Choosing operators to bound an observable: one C–C σ bond and two C–O π bonds of oxamide with its O3–C2–C4–O6 dihedral at 30°

Oxamide (C₂H₄N₂O₂, SMILES NC(=O)C(N)=O, with its heavy atoms numbered from the left), turned about its C2–C4 bond so that the dihedral O3–C2–C4–O6 is 30° (from 180°). Bond lengths in Å: C2–O3, C4–O6 1.21; C2–C4 1.54. We keep 6 electrons in 6 atom-centred combinations of RHF/6-31G orbitals, and freeze the other 40. They are 1 = sp(C2→C4), 2 = sp(C4→C2), 3 = p(C2), 4 = p(O3), 5 = p(C4), 6 = p(O6).

Let a_p and b_p remove an up and a down electron from orbital p, and E_pq = a_p†a_q + b_p†b_q. Then H = Σ h_pq E_pq + ½ Σ (pq|rs) (E_pq E_rs − δ_qr E_ps) is defined by these rounded integrals, with h_pq = h_qp and (pq|rs) = (qp|rs) = (rs|pq). Any others are set to zero. That can drop small repulsion integrals, apart from their mean field, which we add to h. With that and the rounding, this H is only a model of the active space. Energies are in millihartree.
h11 = −2439, h22 = −2439, h33 = −2085, h44 = −2017, h55 = −2085, h66 = −2017, h12 = −483, h13 = −5, h14 = −1, h15 = 6, h16 = −2, h23 = −6, h24 = 2, h25 = 5, h26 = 1, h34 = −179, h35 = −66, h46 = −3, h56 = −179
(11|11) = 805, (11|22) = 497, (11|33) = 610, (11|44) = 347, (11|55) = 367, (11|66) = 249, (22|22) = 805, (22|33) = 367, (22|44) = 249, (22|55) = 610, (22|66) = 347, (33|33) = 620, (33|44) = 361, (33|55) = 293, (33|66) = 206, (44|44) = 791, (44|55) = 206, (44|66) = 178, (55|55) = 620, (55|66) = 361, (66|66) = 791
(12|12) = 14, (13|13) = 68, (15|15) = 2, (23|23) = 2, (25|25) = 68, (34|34) = 6, (35|35) = 2, (56|56) = 6
(11|12) = 22, (11|13) = 2, (11|34) = −7, (11|35) = −2, (11|36) = 3, (11|56) = −3, (22|12) = 22, (22|25) = −2, (22|34) = −3, (22|35) = −2, (22|45) = 3, (22|56) = −7, (33|12) = 3, (33|13) = 2, (33|34) = −4, (33|35) = −7, (33|36) = 3, (44|12) = −9, (44|15) = −3, (44|25) = −4, (44|34) = −2, (44|35) = −3, (44|45) = 4, (44|46) = −2, (55|12) = 3, (55|25) = −2, (55|35) = −7, (55|45) = 3, (55|56) = −4, (66|12) = −9, (66|13) = 4, (66|23) = 3, (66|35) = −3, (66|36) = 4, (66|46) = −2, (66|56) = −2
(12|35) = 3, (13|14) = −4, (13|15) = 5, (13|23) = 4, (13|25) = 15, (15|23) = 2, (15|25) = 4, (23|25) = 5, (25|26) = −4

E₀ is the lowest energy of this finite-basis H for 6 electrons with total spin 0. ⟨H⟩ is linear in the moments γ_pq = ⟨E_pq⟩ and Γ(pq|rs) = ⟨E_pq E_rs⟩ − δ_qr γ_ps, the spin-free one- and two-electron reduced density matrices (RDMs). As H is real, we can take the state to be real, with γ_pq = γ_qp and Γ(pq|rs) = Γ(rs|pq) = Γ(qp|sr). Minimizing ⟨H⟩ over all values of the moments that meet a chosen set of necessary conditions is a semidefinite program, and gives a lower bound (the variational 2-RDM method, or bootstrap).

Our operators are the excitations E_pq, the triplet excitations M_pq = √6 b_p†a_q, the singlet pairs S_pq = b_q a_p + b_p a_q, the triplet pairs T_pq = √6 a_q a_p, the hole pairs S† and T†, and c_p = √2 a_p and c†. The square roots only clear fractions. Averaging a state over all directions of its spin leaves γ and Γ unchanged, so we always do so, for trial states too. Then γ and Γ determine the averages of our operators' products. Normal ordering gives
⟨E_pq†E_rs⟩ = δ_pr γ_qs + Γ(qp|rs)
⟨M_pq†M_rs⟩ = 3δ_pr γ_qs − Γ(qp|rs) − 2Γ(qs|rp)
⟨S_pq†S_rs⟩ = Γ(pr|qs) + Γ(ps|qr)
⟨T_pq†T_rs⟩ = Γ(pr|qs) − Γ(ps|qr)
For holes, add 2δ_pq w_rs + 2δ_rs w_pq − δ_ps w_rq − δ_rq w_ps to each Γ(pq|rs), where w = δ − γ.

The N-representability conditions that we impose are:
- Sum rules, two for the number of electrons and one for the total spin: Σ γ_pp = 6, Σ_r Γ(pq|rr) = 5γ_pq and Σ_r Γ(pr|rq) = −γ_pq.
- Box bounds: 0 ≤ γ_pp ≤ 2, 0 ≤ Γ(pp|qq) ≤ 4, and any other γ is within ±1 and Γ within ±2.
- ⟨A†A⟩ ≥ 0 for each single operator A above.
- The square O†O has ⟨O†O⟩ ≥ 0 for every real combination O of the operators in a chosen basis, so that their moment matrix ⟨A†B⟩ is positive semidefinite. It has a block for each type of operator, and the constant 1 counts as type E. Complete blocks give the P (S, T), Q (S†, T†) and G (E, M) conditions.

This H is small enough to diagonalize, so we do that first. To make a trial state, we take the main kets of the exact lowest state, and optimize and round their amplitudes. This trial state, which we don't normalize, gives an upper bound. In its kets, pq creates the singlet pair a_p†b_q† + a_q†b_p†, and pp creates a_p†b_p†.
ψ = 50|12 44 66⟩ + 47|12 34 66⟩ + 47|12 44 56⟩ + 43|11 44 66⟩ + 43|22 44 66⟩ + 42|11 44 56⟩ + 42|22 34 66⟩ + 39|12 34 56⟩ + 37|11 34 66⟩ + 37|22 44 56⟩ + 34|11 34 56⟩ + 34|22 34 56⟩ + 19|11 44 55⟩ + 19|12 33 66⟩ + 19|12 44 55⟩ + 19|22 33 66⟩ + 16|12 33 56⟩ + 16|12 34 55⟩ + 15|11 33 66⟩ + 15|22 44 55⟩ + 14|11 34 55⟩ + 14|22 33 56⟩ + 13|11 33 56⟩ + 13|22 34 55⟩ + 7|11 45 66⟩ + 7|12 36 44⟩ + 7|12 45 66⟩ + 7|22 36 44⟩ − 6|11 46 55⟩ + 6|12 33 55⟩ − 6|22 33 46⟩ + 5|11 33 55⟩ + 5|11 36 44⟩ − 5|12 33 46⟩ − 5|12 46 55⟩ + 5|22 33 55⟩ + 5|22 45 66⟩ − 3|11 33 46⟩ − 3|22 46 55⟩ + 2|11 35 66⟩ − 2|11 36 55⟩ − 2|12 33 45⟩ + 2|12 35 44⟩ + 2|12 35 66⟩ − 2|12 36 55⟩ + 2|13 24 66⟩ + 2|14 26 35⟩ + 2|15 23 46⟩ + 2|16 25 44⟩ − 2|22 33 45⟩ + 2|22 35 44⟩
Its energy is U ≈ −9299.248, and its correlation energy, counted from the determinant of its most occupied natural orbitals, is 64. The orbitals hold 1.00, 1.00, 0.68, 1.32, 0.68 and 1.32 electrons. By the gap we mean U minus the lower bound, and by a gain or loss a rise or fall of the lower bound. We also solve with complete blocks beforehand, and use that bound and E₀ to judge our progress and decide when to stop.

We want to bound X = γ33 − Γ(33|33) in the lowest state with this number and spin. It is the probability that orbital 3 holds exactly one electron, and is 0.576 in ψ. That lowest state has ⟨H⟩ ≤ U, so we add that to the conditions, and find the least and the greatest X that they allow. We start from 37 operators, add 4 by a greedy search for the energy's bound, and drop 3 that add little to it. That gives this basis:
Block E: all but E41, E44 and E46
Block M: M33, M43
Block S†: S56†, S66†

We first find the interval that complete blocks allow, so that we can stop if ours gets nearly as narrow. At each step we look for single operators or groups of up to three that would rule out the solution at either end, and shortlist them by cheap estimates that use ψ. We try each candidate by solving for both ends again, and keep the one that narrows the interval most per operator. Those that we show or work through are picked afterwards: the winner, the best for each end and for the energy, and a sample that favours the better ones. We give each with the lowest eigenvalue that its block would have at each end's solution, and with what it would gain for the energy's own lower bound. The ends are rounded outwards, and their rises and falls follow from the rounded ends. Choices are made before rounding, and ties or very near ties are broken arbitrarily. Gains, losses and computed bounds follow from the rounded gaps, so a very small gain or loss shows as zero. Moments, matrix entries, weights and other diagnostics are each rounded from unrounded values, so they can disagree in the last digits, or show as zero when small. Numbers are computed in floating point unless they are called proved. Proved bounds are also rounded outwards, and the proof rounds U up. By the minimizer we mean the optimal moments, taken near their analytic centre if they aren't unique.

Step 1. Now 0.174 ≤ X ≤ 0.905, and the gap is 65.7. We try 27 candidates, and show 8.
The solution with the greatest X has Γ(34|34) = −0.80 (0.26 in ψ; coefficient 6 in ⟨H⟩, counting every term with this moment), γ33 = 0.95, γ44 = 1.04, Γ(33|44) = 0.90 and Γ(34|43) = 0.73. For O = M43 − 0.9 M34,
⟨O†O⟩ = [3γ33 − 2Γ(33|44) − Γ(34|43)] + 0.81[3γ44 − 2Γ(33|44) − Γ(34|43)] + 5.4Γ(34|34) = 0.32 + 0.48 − 4.32 = −3.52, against 3.5 in ψ.
add | eigenvalue at the least X | at the greatest | rise of the least X | fall of the greatest | gain for the energy
E46 | −0.20 | −0.24 | 0.006 | 0.002 | 0.2
M11, M12, M21 | −0.65 | −0.58 | 0.139 | 0.040 | 23.6
M34 | −0.52 | −2.3 | 0.098 | 0.056 | 6.8
M55 | −0.000001 | −0.029 | 0.000 | 0.001 | 0.3
M64 | −0.058 | −0.32 | 0.002 | 0.001 | 0.0
S33, S34 | 0.43 | −0.12 | 0.000 | 0.013 | 0.0
S33, S34, S44 | −0.035 | −1.7 | 0.005 | 0.054 | 3.3
S33† | −0.00010 | −0.081 | 0.000 | 0.001 | 0.0
We keep M34, which moves an electron from p(O3) to p(C2) and flips its spin.

Step 2. Now 0.272 ≤ X ≤ 0.849, and the gap is 58.9. We try 25 candidates, and show 5.
The solution with the greatest X has Γ(56|56) = 0.04 (0.26 in ψ; coefficient 6 in ⟨H⟩), Γ(55|55) = 0.05, Γ(55|56) = 0.23, Γ(55|66) = 0.65, Γ(56|65) = 0.65, Γ(56|66) = 0.65 and Γ(66|66) = 0.67. For O = S55 − 0.8 S56 + 0.6 S66,
⟨O†O⟩ = 2Γ(55|55) + 0.64[Γ(55|66) + Γ(56|65)] + 0.72Γ(66|66) − 3.2Γ(55|56) + 2.4Γ(56|56) − 1.92Γ(56|66) = 0.10 + 0.83 + 0.48 − 0.74 + 0.10 − 1.25 = −0.48, against 0.10 in ψ.
add | at the least | at the greatest | rise | fall | energy
M11, M12, M21 | −0.44 | −0.56 | 0.074 | 0.047 | 22.7
M12 | −0.053 | −0.14 | 0.002 | 0.003 | 1.8
M12, M21, M22 | −0.42 | −0.53 | 0.071 | 0.047 | 22.6
M36 | −0.048 | −0.000079 | 0.002 | 0.000 | 0.4
S55, S56, S66 | −0.26 | −0.25 | 0.019 | 0.010 | 6.2
We keep M11, M12 and M21.

Step 3. Now 0.346 ≤ X ≤ 0.802, and the gap is 36.2. We try 24 candidates, and show 6.
The solution with the greatest X has Γ(14|61) = −0.16 (0.05 in ψ; coefficient 0 in ⟨H⟩) and Γ(14|62) = 0.22 (0.06 in ψ; coefficient 0 in ⟨H⟩). For A = M12, B = M11 and C = M46,
⟨A†A⟩ = 3γ22 − 2Γ(11|22) − Γ(12|21) = 1.29
⟨A†B⟩ = 3γ12 − 3Γ(11|12) = 1.50, ⟨B†B⟩ = 3γ11 − 3Γ(11|11) = 1.81
⟨A†C⟩ = −Γ(12|64) − 2Γ(14|62) = −0.39, ⟨B†C⟩ = −Γ(11|46) − 2Γ(14|61) = 0.40, ⟨C†C⟩ = 3γ66 − 2Γ(44|66) − Γ(46|64) = 1.62
So O = A − 0.8B + 0.4C has ⟨O†O⟩ = −0.26, against 0.23 in ψ.
add | at the least | at the greatest | rise | fall | energy
M46 | −0.12 | −0.26 | 0.001 | 0.001 | 0.6
M55, M65 | −0.18 | −0.20 | 0.022 | 0.011 | 6.3
M64 | −0.025 | −0.24 | 0.001 | 0.001 | 0.2
S12†, S22† | −0.085 | −0.11 | 0.006 | 0.008 | 2.3
S35† | −0.011 | −0.020 | 0.001 | 0.002 | 0.7
S55† | −0.19 | −0.20 | 0.022 | 0.014 | 5.5
We keep S55†, which puts a singlet pair into p(C4).

Step 4. Now 0.368 ≤ X ≤ 0.788, and the gap is 30.7. We try 24 candidates, and show 6.
The solution with the greatest X has Γ(16|52) = −0.39 (−0.43 in ψ; coefficient 0 in ⟨H⟩) and Γ(11|12) = 0.466 (0.492 in ψ; coefficient 44 in ⟨H⟩). For A = M12, B = M11 and C = M65,
⟨A†A⟩ = 3γ22 − 2Γ(11|22) − Γ(12|21) = 1.29
⟨A†B⟩ = 3γ12 − 3Γ(11|12) = 1.496, ⟨B†B⟩ = 3γ11 − 3Γ(11|11) = 1.81
⟨A†C⟩ = −Γ(12|56) − 2Γ(16|52) = −0.178, ⟨B†C⟩ = −Γ(11|56) − 2Γ(15|61) = −0.038, ⟨C†C⟩ = 3γ55 − 2Γ(55|66) − Γ(56|65) = 0.15
So O = A − 0.8B + 0.8C has ⟨O†O⟩ = −0.085, against 0.18 in ψ.
add | at the least | at the greatest | rise | fall | energy
M36, M46 | −0.23 | −0.35 | 0.002 | 0.002 | 0.9
M54 | −0.0092 | −0.054 | 0.001 | 0.003 | 0.2
M54, M64 | −0.065 | −0.47 | 0.002 | 0.004 | 0.4
M56 | −0.017 | −0.024 | 0.004 | 0.004 | 1.2
M65 | −0.068 | −0.11 | 0.008 | 0.008 | 2.5
M66 | −0.0071 | −0.011 | 0.002 | 0.003 | 0.7
We keep M65, which moves an electron from p(C4) to p(O6) and flips its spin.

Step 5. Now 0.376 ≤ X ≤ 0.780, and the gap is 28.19. We try 24 candidates, and show 8.
The solution with the greatest X has Γ(34|64) = 0.12 (−0.03 in ψ; coefficient 0 in ⟨H⟩) and Γ(33|44) = 0.82 (0.59 in ψ). For A = M43, B = M64, C = M54 and D = M33,
⟨A†A⟩ = 3γ33 − 2Γ(33|44) − Γ(34|43) = 0.24
⟨A†B⟩ = −3Γ(34|64) = −0.36, ⟨B†B⟩ = 3γ44 − 2Γ(44|66) − Γ(46|64) = 1.15
⟨A†C⟩ = −3Γ(34|54) = −0.19, ⟨B†C⟩ = −2Γ(44|56) − Γ(45|64) = −1.51, ⟨C†C⟩ = 3γ44 − 2Γ(44|55) − Γ(45|54) = 2.38
⟨A†D⟩ = −3Γ(33|34) = −0.74, ⟨B†D⟩ = −Γ(33|46) − 2Γ(34|63) = 0.01, ⟨C†D⟩ = −Γ(33|45) − 2Γ(34|53) = −0.41, ⟨D†D⟩ = 3γ33 − 3Γ(33|33) = 2.34
So O = A + 0.7B + 0.5C + 0.3D has ⟨O†O⟩ = −0.70, against 0.15 in ψ.
add | at the least | at the greatest | rise | fall | energy
E46 | −0.13 | −0.13 | 0.005 | 0.006 | 0.85
M46 | −0.11 | −0.23 | 0.001 | 0.002 | 0.41
M54, M64 | −0.088 | −0.61 | 0.002 | 0.004 | 0.42
M55 | −0.12 | −0.14 | 0.012 | 0.007 | 2.95
M64 | −0.027 | −0.16 | 0.002 | 0.001 | 0.19
S55, S56 | −0.053 | −0.043 | 0.005 | 0.002 | 0.82
S12†, S22† | −0.081 | −0.10 | 0.008 | 0.010 | 2.51
S36† | −0.0042 | −0.0043 | 0.001 | 0.001 | 0.17
We keep M55, which flips the spin in p(C4).

Step 6. Now 0.388 ≤ X ≤ 0.773, and the gap is 25.24. We try 26 candidates, and show 9.
The solution with the greatest X has Γ(45|64) = −0.49 (−0.59 in ψ; coefficient 0 in ⟨H⟩). For A = E45, B = E46, C = E63 and D = E43,
⟨A†A⟩ = γ55 + Γ(45|54) = 0.207
⟨A†B⟩ = γ56 + Γ(45|64) = 0.377, ⟨B†B⟩ = γ66 + Γ(46|64) = 0.64
⟨A†C⟩ = Γ(36|45) = 0.06, ⟨B†C⟩ = Γ(36|46) = −0.07, ⟨C†C⟩ = γ33 + Γ(36|63) = 0.24
⟨A†D⟩ = γ35 + Γ(34|45) = 0.17, ⟨B†D⟩ = γ36 + Γ(34|46) = −0.17, ⟨C†D⟩ = Γ(34|63) = 0.02, ⟨D†D⟩ = γ33 + Γ(34|43) = 1.57
So O = A − 0.6B − 0.3C − 0.2D has ⟨O†O⟩ = −0.10, against 0.056 in ψ.
add | at the least | at the greatest | rise | fall | energy
E41 | −0.19 | −0.32 | 0.005 | 0.004 | 1.30
E46 | −0.18 | −0.21 | 0.003 | 0.009 | 1.14
M22 | −0.020 | −0.045 | 0.002 | 0.004 | 0.58
M45 | −0.058 | −0.15 | 0.002 | 0.004 | 0.61
M53 | −0.0094 | −0.038 | 0.001 | 0.006 | 0.63
M63 | −0.033 | −0.026 | 0.003 | 0.002 | 0.41
M64 | −0.028 | −0.35 | 0.003 | 0.001 | 0.36
S11, S12, S33 | −0.069 | −0.17 | 0.006 | 0.007 | 1.90
S33† | −0.0011 | −0.029 | 0.000 | 0.001 | 0.19
We keep E46, which moves an electron from p(O6) to p(O3).

Step 7. Now 0.391 ≤ X ≤ 0.764, and the gap is 24.10. We try 25 candidates, and show 10.
The solution with the greatest X has Γ(33|44) = 0.80 (0.59 in ψ) and Γ(34|43) = 0.70 (0.56 in ψ; coefficient 6 in ⟨H⟩). For A = M43, B = M33 and C = M35,
⟨A†A⟩ = 3γ33 − 2Γ(33|44) − Γ(34|43) = 0.251
⟨A†B⟩ = −3Γ(33|34) = −0.753, ⟨B†B⟩ = 3γ33 − 3Γ(33|33) = 2.29
⟨A†C⟩ = −3Γ(34|35) = 0.036, ⟨B†C⟩ = 3γ35 − 3Γ(33|35) = 0.32, ⟨C†C⟩ = 3γ55 − 2Γ(33|55) − Γ(35|53) = 1.13
So O = A + 0.34B − 0.1C has ⟨O†O⟩ = −0.014, against 0.040 in ψ.
add | at the least | at the greatest | rise | fall | energy
E41 | −0.18 | −0.26 | 0.005 | 0.003 | 1.05
M22 | −0.019 | −0.048 | 0.002 | 0.004 | 0.87
M35 | −0.044 | −0.040 | 0.003 | 0.003 | 0.80
M44 | −0.020 | −0.027 | 0.002 | 0.002 | 0.65
M53 | −0.0081 | −0.032 | 0.001 | 0.005 | 0.83
M66 | −0.025 | −0.019 | 0.004 | 0.001 | 0.90
S11, S33, S34 | 0.0045 | −0.12 | 0.000 | 0.005 | 0.36
S11† | −0.040 | −0.035 | 0.003 | 0.002 | 0.80
S12† | −0.0091 | −0.0058 | 0.001 | 0.000 | 0.25
S22†, S34†, S44† | −0.21 | −0.39 | 0.012 | 0.005 | 2.49
We keep E41, which moves an electron from sp(C2→C4) to p(O3).

Step 8. Now 0.396 ≤ X ≤ 0.761, and the gap is 23.05. We try 25 candidates, and show 8.
The solution with the greatest X has Γ(23|23) = −0.17 (0.00 in ψ; coefficient 2 in ⟨H⟩), Γ(35|35) = −0.09 (0.01 in ψ; coefficient 2 in ⟨H⟩), Γ(25|25) = −0.10 (0.00 in ψ; coefficient 68 in ⟨H⟩), Γ(22|22) = 0.41, Γ(33|33) = 0.08 and Γ(55|55) = 0.08. For O = S33 + 0.9 S55 + 0.5 S22,
⟨O†O⟩ = 2Γ(33|33) + 1.62Γ(55|55) + 0.5Γ(22|22) + 3.6Γ(35|35) + 2Γ(23|23) + 1.8Γ(25|25) = 0.16 + 0.13 + 0.21 − 0.32 − 0.34 − 0.18 = −0.34, against 0.59 in ψ.
add | at the least | at the greatest | rise | fall | energy
M35 | −0.048 | −0.042 | 0.004 | 0.003 | 0.92
M53 | −0.014 | −0.033 | 0.001 | 0.005 | 0.81
M64 | −0.021 | −0.023 | 0.002 | 0.001 | 0.49
S12, S22, S33 | −0.041 | −0.14 | 0.002 | 0.006 | 0.98
S22, S33, S55 | 0.052 | −0.15 | 0.000 | 0.002 | 0.07
S11†, S12†, S44† | −0.21 | −0.31 | 0.016 | 0.007 | 3.48
S12† | −0.010 | −0.0033 | 0.001 | 0.000 | 0.27
S22†, S34†, S44† | −0.23 | −0.32 | 0.012 | 0.007 | 2.51
We keep S11†, S12† and S44†.

Step 9. Now 0.412 ≤ X ≤ 0.754, and the gap is 19.57. We try 24 candidates, and show 7.
The solution with the greatest X has Γ(13|13) = −0.13 (0.00 in ψ; coefficient 68 in ⟨H⟩) and Γ(11|11) = 0.38 (0.42 in ψ). For A = S11†, B = S12† and C = S33†,
⟨A†A⟩ = 4 − 4γ11 + 2Γ(11|11) = 0.84
⟨A†B⟩ = −2γ12 + 2Γ(11|12) = −0.990, ⟨B†B⟩ = 2 − γ11 − γ22 + Γ(11|22) + Γ(12|21) = 1.19
⟨A†C⟩ = 2Γ(13|13) = −0.25, ⟨B†C⟩ = 2Γ(13|23) = −0.05, ⟨C†C⟩ = 4 − 4γ33 + 2Γ(33|33) = 0.82
So O = A + 0.8B + 0.3C has ⟨O†O⟩ = −0.083, against 0.14 in ψ.
add | at the least | at the greatest | rise | fall | energy
M35 | −0.029 | −0.043 | 0.002 | 0.003 | 0.60
M35, M53 | −0.032 | −0.083 | 0.003 | 0.008 | 1.15
M36 | −0.024 | −0.010 | 0.001 | 0.001 | 0.38
M66 | −0.014 | −0.032 | 0.001 | 0.003 | 0.78
S33† | −0.038 | −0.13 | 0.005 | 0.011 | 1.42
S34† | −0.052 | −0.085 | 0.009 | 0.007 | 1.63
T36†, T56† | −0.036 | −0.019 | 0.004 | 0.000 | 1.30
We keep S33†, which puts a singlet pair into p(C2).

Step 10. Now 0.417 ≤ X ≤ 0.743, and the gap is 18.15. We try 25 candidates, and show 9.
The solution with the greatest X has Γ(44|44) = 0.425 (0.74 in ψ), Γ(34|44) = 0.523 (0.65 in ψ; coefficient −4 in ⟨H⟩), γ33 = 0.83, γ34 = 0.798, γ44 = 1.173, Γ(33|44) = 0.76 and Γ(34|43) = 0.71. For O = S44† + 0.4 S34†,
⟨O†O⟩ = [4 − 4γ44 + 2Γ(44|44)] + 0.16[2 − γ33 − γ44 + Γ(33|44) + Γ(34|43)] + 0.8[2Γ(34|44) − 2γ34] = 0.158 + 0.235 − 0.440 = −0.047, against 0.0013 in ψ.
add | at the least | at the greatest | rise | fall | energy
M22 | −0.018 | −0.058 | 0.001 | 0.005 | 0.60
M44 | −0.0061 | −0.064 | 0.001 | 0.006 | 0.90
M45, M54, M56 | −0.071 | −0.14 | 0.008 | 0.010 | 2.31
M53 | −0.0037 | −0.033 | 0.001 | 0.007 | 0.93
M54 | −0.0065 | −0.032 | 0.001 | 0.002 | 0.33
M54, M56 | −0.054 | −0.13 | 0.006 | 0.006 | 1.31
S12, S22, S33 | 0.0044 | −0.083 | 0.000 | 0.002 | 0.04
S34† | −0.025 | −0.082 | 0.004 | 0.005 | 0.91
S35† | −0.019 | −0.058 | 0.003 | 0.005 | 1.36
We keep S34†, which puts a singlet pair into p(C2) and p(O3).

Step 11. Now 0.421 ≤ X ≤ 0.738, and the gap is 17.24. We try 25 candidates, and show 11.
The solution with the least X has γ55 = 0.695 (0.677 in ψ) and γ35 = 0.16 (0.12 in ψ; coefficient −132 in ⟨H⟩). For A = T56†, B = T12† and C = T36†,
⟨A†A⟩ = 6 − 3γ55 − 3γ66 + Γ(55|66) − Γ(56|65) = 0.024
⟨A†B⟩ = Γ(15|26) − Γ(16|25) = 0.008, ⟨B†B⟩ = 6 − 3γ11 − 3γ22 + Γ(11|22) − Γ(12|21) = 0.01
⟨A†C⟩ = −3γ35 + Γ(35|66) − Γ(36|65) = −0.267, ⟨B†C⟩ = Γ(13|26) − Γ(16|23) = 0.00, ⟨C†C⟩ = 6 − 3γ33 − 3γ66 + Γ(33|66) − Γ(36|63) = 1.57
So O = A − 0.3B + 0.2C has ⟨O†O⟩ = −0.024, against 0.010 in ψ.
add | at the least | at the greatest | rise | fall | energy
M35 | −0.040 | −0.039 | 0.004 | 0.004 | 0.94
M35, M53, M66 | −0.053 | −0.12 | 0.011 | 0.020 | 3.72
M44 | −0.0047 | −0.025 | 0.001 | 0.002 | 0.30
M46 | −0.032 | −0.018 | 0.002 | 0.000 | 0.42
M53 | −0.0037 | −0.031 | 0.001 | 0.005 | 0.79
M53, M66 | −0.041 | −0.079 | 0.004 | 0.012 | 2.21
M63 | −0.011 | −0.036 | 0.002 | 0.004 | 0.72
S22† | −0.043 | −0.038 | 0.004 | 0.004 | 0.88
S35† | −0.021 | −0.053 | 0.003 | 0.006 | 1.27
T12†, T36†, T56† | −0.024 | −0.033 | 0.003 | 0.002 | 1.11
T35†, T56† | −0.017 | −0.024 | 0.002 | 0.001 | 0.73
We keep M35, M53 and M66.

Step 12. Now 0.432 ≤ X ≤ 0.718, and the gap is 13.52. We try 22 candidates, and show 8.
The solution with the greatest X has Γ(44|44) = 0.47 (0.74 in ψ). For A = S44†, B = S22†, C = S12† and D = S34†,
⟨A†A⟩ = 4 − 4γ44 + 2Γ(44|44) = 0.176
⟨A†B⟩ = 2Γ(24|24) = −0.047, ⟨B†B⟩ = 4 − 4γ22 + 2Γ(22|22) = 0.791
⟨A†C⟩ = 2Γ(14|24) = −0.018, ⟨B†C⟩ = −2γ12 + 2Γ(12|22) = −0.961, ⟨C†C⟩ = 2 − γ11 − γ22 + Γ(11|22) + Γ(12|21) = 1.181
⟨A†D⟩ = −2γ34 + 2Γ(34|44) = −0.499, ⟨B†D⟩ = 2Γ(23|24) = 0.032, ⟨C†D⟩ = Γ(13|24) + Γ(14|23) = 0.090, ⟨D†D⟩ = 2 − γ33 − γ44 + Γ(33|44) + Γ(34|43) = 1.42
So O = A + 0.8B + 0.7C + 0.3D has ⟨O†O⟩ = −0.034, against 0.017 in ψ.
add | at the least | at the greatest | rise | fall | energy
M22 | −0.022 | −0.016 | 0.004 | 0.002 | 0.65
M44 | −0.023 | −0.017 | 0.004 | 0.002 | 0.65
M45, M46 | −0.027 | −0.081 | 0.001 | 0.004 | 0.44
S22† | −0.031 | −0.026 | 0.006 | 0.003 | 0.96
S22†, S35†, S36† | −0.047 | −0.085 | 0.010 | 0.010 | 2.04
S35† | −0.021 | −0.052 | 0.003 | 0.005 | 1.06
S36† | −0.011 | −0.019 | 0.002 | 0.002 | 0.49
T34†, T45† | −0.010 | 0.0007 | 0.001 | 0.000 | 0.11
We keep S22†, which puts a singlet pair into sp(C4→C2).

We have added 18 operators. We stop here to keep the program small. A greedy search for the energy's bound, in which we allow larger groups, would have added E41, M11, M12, M21, M22, M34, M35, M53, M55, M56, M65, M66, S11†, S12†, S22†, S33†, S35† and S55† instead.
basis | least X | greatest X | energy's gap
chosen for X | 0.438 | 0.715 | 12.56
chosen for the energy | 0.442 | 0.714 | 11.91
complete | 0.467 | 0.680 | 7.34

For a proof, we bound H + fX from below with our basis, where 1/|f| is about the multiplier of the energy condition at each end. The certificates, rounded to rational numbers and verified in exact arithmetic, prove that in every state with this number and spin:
⟨H⟩ + 170X ≥ −9224.63, so ⟨H⟩ ≤ −9299.24 gives X ≥ 0.438.
⟨H⟩ − 200X ≥ −9442.17, so ⟨H⟩ ≤ −9299.24 gives X ≤ 0.715.
So we have proved 0.438 ≤ X ≤ 0.715 in the lowest state of this H with this number and spin. The exact state from our earlier diagonalization has X ≈ 0.574.